Choosing N-representability conditions beyond P, Q and G: 8 electrons in 7 orbitals of the cation C#CN=[OH+] with its C1–C2 bond stretched to 1.65 Å

The cation C₂H₂NO⁺ (SMILES C#CN=[OH+], with its heavy atoms numbered from the left), with its C1–C2 bond stretched from 1.23 to 1.65 Å. It lies in the xy plane. We keep 8 electrons in 7 localized RHF/6-31G* orbitals, and freeze the other 20. Filled in the mean field: 1 = σ(C1–C2), 2 = sp(N), 3 = pz(O), 4 = π(C1–C2). Empty: 5 = σ*(C1–C2), 6 = pz(C1), 7 = π*(C1–C2).

H = Σ h_pq E_pq + ½ Σ (pq|rs)(E_pq E_rs − δ_qr E_ps), where E_pq = a_p†a_q + b_p†b_q, and a and b annihilate up and down electrons. Our bounds are for this finite model, defined by these rounded integrals, with h_pq = h_qp, (pq|rs) = (qp|rs) = (rs|pq) and all others zero. Repulsion integrals under 5 were replaced by their mean field. All energies are in millihartree.
h11 = −3495, h22 = −3242, h33 = −2931, h44 = −2724, h55 = −2782, h66 = −2637, h77 = −2786, h12 = −4, h14 = −10, h15 = 51, h17 = 21, h24 = −67, h27 = −22, h36 = 16, h47 = 140, h57 = −31
(11|11) = 650, (11|22) = 259, (11|33) = 188, (11|44) = 463, (11|55) = 636, (11|66) = 455, (11|77) = 468, (22|22) = 729, (22|33) = 342, (22|44) = 212, (22|55) = 261, (22|66) = 189, (22|77) = 376, (33|33) = 721, (33|44) = 161, (33|55) = 188, (33|66) = 150, (33|77) = 234, (44|44) = 483, (44|55) = 490, (44|66) = 477, (44|77) = 378, (55|55) = 669, (55|66) = 502, (55|77) = 482, (66|66) = 597, (66|77) = 338, (77|77) = 509
(14|14) = 52, (15|15) = 162, (16|16) = 30, (17|17) = 34, (24|24) = 7, (27|27) = 64, (36|36) = 5, (45|45) = 33, (46|46) = 23, (47|47) = 97, (56|56) = 38, (57|57) = 41, (67|67) = 8
(11|12) = 6, (11|15) = −14, (11|24) = 12, (11|25) = 8, (11|27) = −58, (11|36) = −16, (11|47) = −14, (22|12) = −9, (22|14) = 5, (22|15) = −50, (22|17) = −11, (22|24) = −5, (22|25) = −14, (22|27) = 130, (22|36) = 6, (22|47) = −68, (22|57) = 6, (33|15) = −27, (33|25) = −6, (33|27) = 33, (33|36) = 42, (33|47) = −38, (44|12) = 5, (44|15) = 68, (44|24) = −7, (44|25) = 8, (44|27) = −43, (44|36) = −20, (44|47) = 73, (55|12) = 6, (55|15) = 13, (55|24) = 9, (55|25) = 9, (55|27) = −60, (55|36) = −18, (55|47) = 8, (66|12) = 7, (66|15) = 116, (66|24) = −13, (66|25) = 10, (66|27) = −36, (66|36) = −29, (66|47) = 101, (77|15) = −76, (77|24) = 22, (77|27) = −39, (77|47) = −69
(12|15) = 5, (12|17) = −7, (12|57) = 6, (13|56) = −5, (14|17) = −15, (14|25) = −8, (14|45) = 19, (14|57) = 38, (15|24) = −21, (15|25) = 5, (15|27) = 12, (15|36) = −12, (15|47) = 96, (16|56) = 32, (17|25) = 6, (17|27) = −5, (17|45) = 21, (17|57) = −26, (24|27) = −12, (24|47) = −21, (25|27) = −5, (25|57) = −9, (27|47) = 6, (36|47) = −11, (46|67) = 12

How cheaply can we bound the energy E of the lowest singlet to within 1.5? The variational 2-RDM (two-electron reduced density matrix) lower bound, or bootstrap, is a semidefinite program. Its unknowns are the one- and two-body moments (expectation values), and it minimizes ⟨H⟩ under conditions that the true state meets. The moments that it finds, the minimizer, need not be those of any state. They can be taken real, and averaged over spin rotations and the changes of orbitals' signs that leave H unchanged. We start with the sum rules ⟨N⟩ = 8, ⟨E_pq N⟩ = 8⟨E_pq⟩ and ⟨S²⟩ = 0, and with ⟨O†O⟩ ≥ 0 for every O that removes two electrons (the P condition), adds two (Q) or moves one (G). At each step we try further conditions, going on to larger ones, up to a limit, if none gains much. We shortlist them by their results, and from that list keep the cheapest that meets the target, or else the cheapest that gains at least half as much as the best.

For orbital 1, say, n1 = E11, m1 = 2 − n1, S1 is its spin, and z1, s1 and d1 project on zero, single and double occupation. A configuration lists the number of electrons in each orbital. The upper bound comes from a truncated configuration-interaction (CI) trial state, here CISDT (up to three electrons moved from 2222000), at −15876.58. Its main configurations, with their weights rounded down, are 2222000 93.4%, 1221101 1.6%, 2220002 1.6%, 2221001 1.1%, 2220020 0.75%, 0222200 0.71%. We build several such states with the help of full CI, which is affordable here, and pick one with a small error. Full CI also guides the search, by showing how much is left to gain. Numbers are computed in floating point unless they are called proved. Proved bounds are rounded outwards. Unproved energies and gains can be off by 1 in their last digit, as we round them so that they add up. Working uses the printed numbers, an expectation value given without working uses the unrounded moments, and a 0 may be a small number rounded.

Step 1. P, Q and G give −15883.72, which leaves a gap of 7.14. We show a few of the moments, rounded, in units of 10⁻⁴. We mostly pick ones that differ a lot from the trial state's, or that a test below depends on.
moment | meaning | trial state | minimizer
m4 | holes in π(C1–C2) | 804 | 1046
n6 | electrons in pz(C1) | 173 | 374
z1 | σ(C1–C2) empty | 79 | 124
m1n7 | holes in σ(C1–C2) times electrons in π*(C1–C2) | 202 | 379
S1·S4 | spin correlation of σ(C1–C2) and π(C1–C2) | −72 | −90
S1·S7 | spin correlation of σ(C1–C2) and π*(C1–C2) | 41 | 86
E51E74 | electrons from σ(C1–C2) to σ*(C1–C2) and from π(C1–C2) to π*(C1–C2) | −2205 | −2479
Against the trial state, the minimizer changes the terms of H that move no electrons by +11.8. Among the others, it saves most on moving two electrons from σ(C1–C2) and π(C1–C2) to σ*(C1–C2) and π*(C1–C2) (−6.0), then a pair from σ(C1–C2) to σ*(C1–C2) (−3.4), then a pair from sp(N) to π*(C1–C2) (−2.7).
With K = n5 + n6 + n7 electrons excited, ⟨K(K − 1)⟩/⟨K⟩ would be 1 for double excitations alone. It is 0.92 in the trial state and 1.40 in the minimizer, whose excitations come in larger bunches.

To find the numbered tests, we scan thousands of simple inequalities at the minimizer, and pick a few that it breaks, favouring short ones with a large estimated gain.

(1) The spin of σ(C1–C2) can't pair fully with π(C1–C2) and σ*(C1–C2) at once. They have spin j ≤ 1, and its product with a spin ½ is at least −(j + 1)/2. So S1·(S4 + S5) ≥ −s1.
⟨s1 + S1·S4 + S1·S5⟩ = 149 + (−90) + (−112) = −53, which is impossible. The trial state gives 6.5.

(2) The spin of π*(C1–C2) can couple to σ(C1–C2) only while that holds one electron, and S1·S7 is −¾ in a singlet and ¼ in a triplet. So S1·S7 ≤ ¼ s1.
⟨¼ s1 − S1·S7⟩ = ¼(149) − 86 ≈ −49, which is impossible. The trial state gives 5.5.

(3) An odd number of electrons in σ(C1–C2), σ*(C1–C2) and π*(C1–C2) leaves a net spin. With Y = m1 − n5 − n7 + 1 and T = S1 + S5 + S7, Y + 2Tz is odd, so its square is at least 1, and averaging over rotations gives 3Y² + 4T² ≥ 3.
⟨Y²⟩ = ⟨1 + 3 m1 − n5 − n7 + 2 z1 + 2 d5 + 2 d7 − 2 m1n5 − 2 m1n7 + 2 n5n7⟩ = 10000 + 3(397) − 416 − 782 + 2(124) + 2(111) + 2(219) − 2(619) − 2(379) + 2(286) = 9477
⟨T²⟩ = ⟨¾ s1 + ¾ s5 + ¾ s7 + 2 S1·S5 + 2 S1·S7 + 2 S5·S7⟩ = ¾(149) + ¾(193) + ¾(345) + 2(−112) + 2(86) + 2(−108) ≈ 247
⟨3Y² + 4T² − 3⟩ = 3(9477) + 4(247) − 30000 = −581, which is impossible. The trial state gives 83.

Erdahl's T2 condition is ⟨O†O + OO†⟩ ≥ 0 for any sum O of products of a creator followed by two annihilators. The three-body terms cancel. T2′ extends T2 by letting each of its two squares add its own single annihilators, on any of the same orbitals, to O. Braces limit O to some orbitals. Three sets in braces give the orbitals for each of O's three factors. Doublet or quartet limits O to that spin. We can ask that a few orbitals have a positive reduced density matrix, with only the electron numbers and spins that the other orbitals can complete. Its higher moments are new unknowns, shared with any other condition on those orbitals.
A condition's cost is its number of Lagrange multipliers: one for an equation or inequality, and r(r + 1)/2 for each spin block with r rows, which makes 3724 for P, Q and G. Its least eigenvalue is that of its matrix at the current minimizer, in the moments' units, with a row for each distinct product of operators. Its gain is the rise in the bound when we add it and solve again. A density matrix has a row for each allowed state. Higher moments are chosen to make the least eigenvalue as large as possible, even where kept conditions share them.
To search for good orbitals for a type of condition, we estimate the gains of many choices, solve with up to three of the most promising, and list the best. Other candidates may just take the orbitals of a numbered test. In all we solve with 15 conditions, and list 10.
condition | cost | least eigenvalue | gain
(1) alone | 1 | – | 0.61
density matrix of {1,7} | 15 | −24 | 0.63
(3) for every choice of orbitals | 35 | – | 0.47
(2) for every choice of orbitals | 42 | – | 0.63
T2′ on {1,7} | 81 | −80 | 0.49
density matrix of {1,4,5} | 105 | −2.6 | 1.74
(1) for every choice of orbitals | 105 | – | 0.70
density matrix of {1,5,7} | 105 | −6.3 | 1.69
T2 on {1,4,5,7}†{1}{4,5,7} | 378 | −63 | 1.90
quartet T2 on {1,2,4,5,7}†{1,5,7}{4,5,7} | 465 | −51 | 2.82
We keep the density matrix of {1,4,5}, and the gap falls to 5.40.

Step 2.
moment | meaning | trial state | minimizer
n6 | electrons in pz(C1) | 173 | 374
z1 | σ(C1–C2) empty | 79 | 114
m1m2 | holes in σ(C1–C2) times holes in sp(N) | 2 | 129
m4n6 | holes in π(C1–C2) times electrons in pz(C1) | 316 | 681
E51² | a pair from σ(C1–C2) to σ*(C1–C2) | −1646 | −1868
⟨K(K − 1)⟩/⟨K⟩ is 1.37, against 0.92 in the trial state.

(4) This tests the amplitude for moving two electrons from σ(C1–C2) and σ*(C1–C2) to π(C1–C2) and π*(C1–C2) with the T2 operators u = E17a2 and v = E45a2, writing (u,v) for ⟨u†v + vu†⟩.
(u,u) = ⟨m2 − ½ m1m2 + ½ m1n7 − ½ m2n7 − 2 S1·S7⟩ = 99 − ½(129) + ½(345) − ½(177) − 2(73) = −27.5, which is already impossible
(v,v) = ⟨m2 − ½ m2m4 − ½ m2n5 + ½ m4n5 − 2 S4·S5⟩ = 99 − ½(109) − ½(54) + ½(304) − 2(39) = 91.5
(u,v) = ⟨E71E45⟩ = −25
For O = 3u + v, (O,O) = 9(−27.5) + 91.5 + 6(−25) = −306, which is impossible. The trial state gives 190.

(5) W = S1·S5 − S1·S7 vanishes unless σ(C1–C2) has an unpaired electron. If only orbital 5 has one too, W ≥ −¾, and if only 7 has, W ≥ −¼. If both have, W is 0 in the quartet and ±½√3 in the doublets. So, rounding down, W ≥ −⅞ s1.
⟨⅞ s1 + S1·S5 − S1·S7⟩ = ⅞(176) + (−108) − 73 = −27, which is impossible. The trial state gives 14.3.

We solve with 10 conditions, and list 6.
condition | cost | least eigenvalue | gain
T2 on {1,4}†{2}{5,7} | 46 | −17 | 0.10
T2′ on {1,7} | 81 | −45 | 0.16
density matrix of {1,5,7} | 105 | −3.9 | 0.47
(5) for every choice of orbitals | 210 | – | 0.16
density matrices of {1,2,6}, {1,4,7} and {1,5,7} | 315 | −4.2 | 0.65
T2 on {1,2,4,7}†{1,5}{5,7} | 484 | −42 | 0.72
We keep the density matrix of {1,5,7}, and the gap falls to 4.93.

Step 3.
moment | meaning | trial state | minimizer
n6 | electrons in pz(C1) | 173 | 338
m1m2 | holes in σ(C1–C2) times holes in sp(N) | 2 | 94
m2n6 | holes in sp(N) times electrons in pz(C1) | 3 | 138
n6n7 | electrons in pz(C1) times electrons in π*(C1–C2) | 9 | 188
E51E74 | electrons from σ(C1–C2) to σ*(C1–C2) and from π(C1–C2) to π*(C1–C2) | −2205 | −2411
⟨K(K − 1)⟩/⟨K⟩ is 1.28, against 0.92 in the trial state.

(6) This tests the amplitude for moving a pair from σ(C1–C2) to pz(C1) with the T2 operators u = E12a6, v = E16a2, w = E61a2 and x = E62a1.
(u,u) = ⟨m2 − ½ m1m2 + ½ m1n6 − ½ m2n6 − 2 S1·S2⟩ = 8
(v,v) = ⟨m2 − ½ m1m2 + ½ m1n6 − ½ m2n6 − 2 S1·S6⟩ = 14
(w,w) = ⟨2 − m1 − m2 − n6 + ½ m1m2 + ½ m1n6 + ½ m2n6 − 2 S1·S6⟩ = 19331
(x,x) = ⟨2 − m1 − m2 − n6 + ½ m1m2 + ½ m1n6 + ½ m2n6 − 2 S2·S6⟩ = 19382
(u,v) = ⟨−½ m2 + ¼ m1m2 − ¼ m1n6 + ¼ m2n6 + S1·S2 + S1·S6 − S2·S6⟩ = 22
(u,w) = ⟨−½ E61²⟩ = 329
(u,x) = ⟨−½ E61²⟩ = 329
(v,w) = ⟨E61²⟩ = −658
(v,x) = ⟨−½ E61²⟩ = 329
(w,x) = ⟨−1 + ½ m1 + ½ m2 + ½ n6 − ¼ m1m2 − ¼ m1n6 − ¼ m2n6 − S1·S2 + S1·S6 + S2·S6⟩ = −9694
For O = 20u − 17v − w − x, (O,O) = 400(8) + 289(14) + 19331 + 19382 − 680(22) − 40(329) − 40(329) + 34(−658) + 34(329) + 2(−9694) = −25895, which is impossible. The trial state gives 39151.

T1 is like T2, but for products of three annihilators.
We solve with 21 conditions, and list 11.
condition | cost | least eigenvalue | gain
T2′ on {1,2} | 81 | 8.6 | 0.00
density matrix of {2,4,6} | 105 | −2.5 | 0.22
density matrix of {1,2,6} | 105 | −1.2 | 0.08
density matrices of {1,2,6}, {2,4,6} and {4,5,7} | 315 | −2.5 | 0.30
T2 on {4,7}†{1,5}{2,4,7} | 378 | −33 | 0.56
density matrices of {1,2,6}, {1,5,6}, {2,4,6} and {4,5,7} | 420 | −2.5 | 0.42
T2 on {1,2,6} | 423 | −16 | 0.07
T2 on {1,2,4,7}†{1,5}{5,7} | 484 | −16 | 0.42
T1 on {1,2,4,5,7} | 875 | −37 | 1.28
density matrix of {1,4,5,7} | 902 | −1.4 | 1.38
T2′ on {1,4,7}†{1,5}{4,5,7} | 981 | −39 | 0.81
We keep T1 on {1,2,4,5,7}, and the gap falls to 3.65.

Step 4.
moment | meaning | trial state | minimizer
m4 | holes in π(C1–C2) | 804 | 927
n6 | electrons in pz(C1) | 173 | 269
m4n6 | holes in π(C1–C2) times electrons in pz(C1) | 316 | 474
E51² | a pair from σ(C1–C2) to σ*(C1–C2) | −1646 | −1802
E51E74 | electrons from σ(C1–C2) to σ*(C1–C2) and from π(C1–C2) to π*(C1–C2) | −2205 | −2409
Against the trial state, the minimizer changes the terms of H that move no electrons by +8.8. Among the others, it saves most on moving two electrons from σ(C1–C2) and π(C1–C2) to σ*(C1–C2) and π*(C1–C2) (−4.1), then a pair from σ(C1–C2) to σ*(C1–C2) (−2.5), then an electron from π(C1–C2) to π*(C1–C2) (−1.4).
⟨K(K − 1)⟩/⟨K⟩ is 1.12, against 0.92 in the trial state.

Three-positivity is ⟨O†O⟩ ≥ 0 for every O with terms of degree one and three, with the three-body moments as new unknowns.
We solve with 12 conditions, and list 6.
condition | cost | least eigenvalue | gain
density matrix of {1,5,6} | 105 | −1.0 | 0.12
quartet T2 on {1,4,5,7} | 300 | −17 | 0.41
density matrices of {1,3,6}, {1,5,6}, {3,4,6} and {4,5,7} | 420 | −1.0 | 0.17
T2′ on {1,5,6} | 606 | −4.7 | 0.06
density matrix of {1,4,5,7} | 902 | −0.71 | 0.71
three-positivity on {1,5,6} | 1094 | −3.5 | 0.08
We keep quartet T2 on {1,4,5,7}, and the gap falls to 3.24.

Step 5.
moment | meaning | trial state | minimizer
m4 | holes in π(C1–C2) | 804 | 935
n6 | electrons in pz(C1) | 173 | 284
m4n6 | holes in π(C1–C2) times electrons in pz(C1) | 316 | 501
E51² | a pair from σ(C1–C2) to σ*(C1–C2) | −1646 | −1776
E51E74 | electrons from σ(C1–C2) to σ*(C1–C2) and from π(C1–C2) to π*(C1–C2) | −2205 | −2424
⟨K(K − 1)⟩/⟨K⟩ is 1.09, against 0.92 in the trial state.

We solve with 26 conditions, and list 12. From a long list like this one we also drop some at random, but never the best of all.
condition | cost | least eigenvalue | gain
density matrix of {1,5,6} | 105 | −0.72 | 0.10
density matrices of {1,2,3}, {1,5,6} and {2,4,6} | 315 | −0.73 | 0.13
T2′ on {1,5,6} | 606 | −2.6 | 0.03
density matrix of {1,4,5,7} | 902 | −0.29 | 0.30
three-positivity on {1,5,6} | 1094 | −3.1 | 0.07
T2 on {1,2,4,7}†{1,5}{1,2,7} | 1200 | −3.0 | 0.04
quartet T2 on {1,2,4,5,7}†{1,4,5,6,7}{2,4,5,6,7} | 2850 | −5.3 | 0.19
T2′ on {1,4,5,7} | 2928 | −7.3 | 0.13
all of T1 | 6958 | −19 | 0.52
T2′ on {1,4,5,6,7}†{1,4,6}{1,4,5,6,7} | 7705 | −20 | 0.49
T2′ on {1,4,5,6,7} | 10455 | −28 | 0.89
T2 on {1,2,3,4,5,6,7}†{1,4,5,6,7}{1,4,5,6,7} | 17885 | −22 | 0.68
We keep all of T1, and the gap falls to 2.72.

Step 6.
moment | meaning | trial state | minimizer
m4 | holes in π(C1–C2) | 804 | 919
n6 | electrons in pz(C1) | 173 | 256
m4n6 | holes in π(C1–C2) times electrons in pz(C1) | 316 | 461
E51² | a pair from σ(C1–C2) to σ*(C1–C2) | −1646 | −1794
E51E74 | electrons from σ(C1–C2) to σ*(C1–C2) and from π(C1–C2) to π*(C1–C2) | −2205 | −2387

We solve with 8 conditions, and list 7.
condition | cost | least eigenvalue | gain
density matrices of {1,2,4,5} and {1,4,5,7} | 1804 | −0.12 | 0.23
three-positivity on {1,4,5,7} | 5732 | −3.9 | 0.13
T2′ on {1,4,5,6,7} | 10455 | −9.9 | 0.45
T2 on {1,2,4,5,6,7}†{4,5,7}{1,2,4,5,6,7} | 15831 | −6.2 | 0.25
T2′ on {1,2,4,5,6,7} | 30201 | −17 | 0.87
T2′ on {1,2,3,4,5,6,7}†{1,4,5,6,7}{1,2,4,5,6,7} | 39235 | −22 | 1.09
T2 on {1,3,4,5,6,7}†{1,2,4,5,6,7}{1,3,4,5,6,7} | 47904 | −12 | 0.67
We keep T2′ on {1,2,4,5,6,7}, and the gap falls to 1.85.

Step 7.
moment | meaning | trial state | minimizer
m4 | holes in π(C1–C2) | 804 | 882
n6 | electrons in pz(C1) | 173 | 222
m4n6 | holes in π(C1–C2) times electrons in pz(C1) | 316 | 401
E51² | a pair from σ(C1–C2) to σ*(C1–C2) | −1646 | −1759
E51E74 | electrons from σ(C1–C2) to σ*(C1–C2) and from π(C1–C2) to π*(C1–C2) | −2205 | −2316
Against the trial state, the minimizer changes the terms of H that move no electrons by +4.48. Among the others, it saves most on moving two electrons from σ(C1–C2) and π(C1–C2) to σ*(C1–C2) and π*(C1–C2) (−2.05), then a pair from σ(C1–C2) to σ*(C1–C2) (−1.84), then a pair from π(C1–C2) to π*(C1–C2) (−0.82).

We solve with 6 conditions, and list 4.
condition | cost | least eigenvalue | gain
density matrix of {1,2,3,4} | 902 | 0 | 0.00
three-positivity on {1,2,3,4} | 5732 | 0.02 | 0.00
T2′ on {1,2,3,4,5,6,7}†{1,4,5,6,7}{1,2,4,5,6,7} | 39235 | −7.0 | 0.23
T2 on {1,2,3,4,5,6,7}†{1,4,5,7}{1,2,3,4,5,6,7} | 47341 | −2.6 | 0.19
We keep T2′ on {1,2,3,4,5,6,7}†{1,4,5,6,7}{1,2,4,5,6,7}, and the gap falls to 1.62.

We stop here, as the conditions have grown too costly.

These seven additions cost 77779, and fall short of the target. Leaving out each addition in turn would lose 0.00, 0.00, 0.00, 0.00, 0.00, 0.01 and 0.23. For comparison, P, Q and G would leave 3.14 with all of T1 at a cost of 6958, or 1.54 with all of T2′ at a cost of 74781.

For the conditions that we kept, the Lagrange multipliers write H as a constant plus terms with nonnegative expectation values (a sum-of-squares certificate, too long to print). Rounding them and the trial state, checking in exact arithmetic and rounding the result outwards proves −15878.20 ≤ E ≤ −15876.57.
Evaluating the certificate in the trial state shows where the remaining gap is, rounded so as to add up: 0.02 in Q, 0.45 in G, 0.10 in all of T1, 0.10 in T2′ on {1,2,4,5,6,7} and 0.95 in T2′ on {1,2,3,4,5,6,7}†{1,4,5,6,7}{1,2,4,5,6,7}. The other conditions have under 0.01 each. Full CI gives −15877.85, so 1.27 of the gap is the trial state's own error.